An electron outside a charged metal sphere

The sphere has radius a = 3 and charge 2, and the electron has ℓ = 2. At height z, with the centrifugal term included, v = 0.25/z − 0.25/(z + 6) − 4.5/(z + 3)² + 2/(z + 3). In atomic units H = −½ d²/dz² + V on the continuum z > 0, with a hard wall at 0 and V = −v. Enclose E, the second level.

Bounds are rounded outwards (lower ones down, upper ones up). Gaps come from the printed numbers.

Near 0, v ≈ 0.25/z + 0.125, and far out v ≈ 2/(z + 3) − 3/(z + 3)² + 13.5/(z + 3)⁴.

Some values, each from the unrounded v:
z | z·v | V
0.3 | 0.296 | −0.986
1 | 0.433 | −0.433
3 | 0.792 | −0.264
5 | 1.03 | −0.207
8 | 1.26 | −0.158
10 | 1.37 | −0.137
20 | 1.63 | −0.0813
30 | 1.74 | −0.0579
50 | 1.83 | −0.0367

Temple's E ≥ ⟨H⟩ − variance/(ρ − ⟨H⟩) needs a floor ρ under all but two levels. Counting nodes in a staircase below V gives ρ = −0.071.

Lehmann's and Ritz's bounds from z (1 + (α − 0.25)z)exp(−αz), with a geometric sequence of α chosen afresh in each row. The moments (uncertified) are Ritz's, and the variance is that of the mixture with the highest Temple bound. Gaps are relative to the binding at the best upper bound.
functions | first α | ratio | ⟨z⟩ | ⟨v⟩ | variance | lower | upper | gap/binding | seconds, given the α
2 | 0.28 | 1.3 | 11.7 | 0.141 | 1.1e-4 | −0.1085 | −0.1052 | 0.031 | 0.02
3 | 0.39 | 1.2 | 9.97 | 0.157 | 3.6e-6 | −0.107008 | −0.106931 | 7.2e-4 | 0.01
4 | 0.3 | 1.2 | 10.1 | 0.156 | 2.8e-6 | −0.106962 | −0.106948 | 1.3e-4 | 0.02
6 | 0.4 | 1.2 | 10.1 | 0.156 | 1.2e-8 | −0.10695326 | −0.10695303 | 2.2e-6 | 0.02
9 | 0.3 | 1.2 | 10.1 | 0.156 | 8.2e-10 | −0.106953072 | −0.106953054 | 1.7e-7 | 0.03

So −0.106953072 ≤ E ≤ −0.106953054. Half of the variance comes from z < 7.4 with two functions, and from z < 30 with 9. The state is bound by about 2910 meV, 0.53 nm above the wall on average.

Varying a:
a | lower | upper
1.05 | −0.12393 | −0.12391
2.1 | −0.11562 | −0.11561
3 | −0.10696 | −0.10695
4.2 | −0.09674 | −0.09673
8.4 | −0.07339 | −0.07338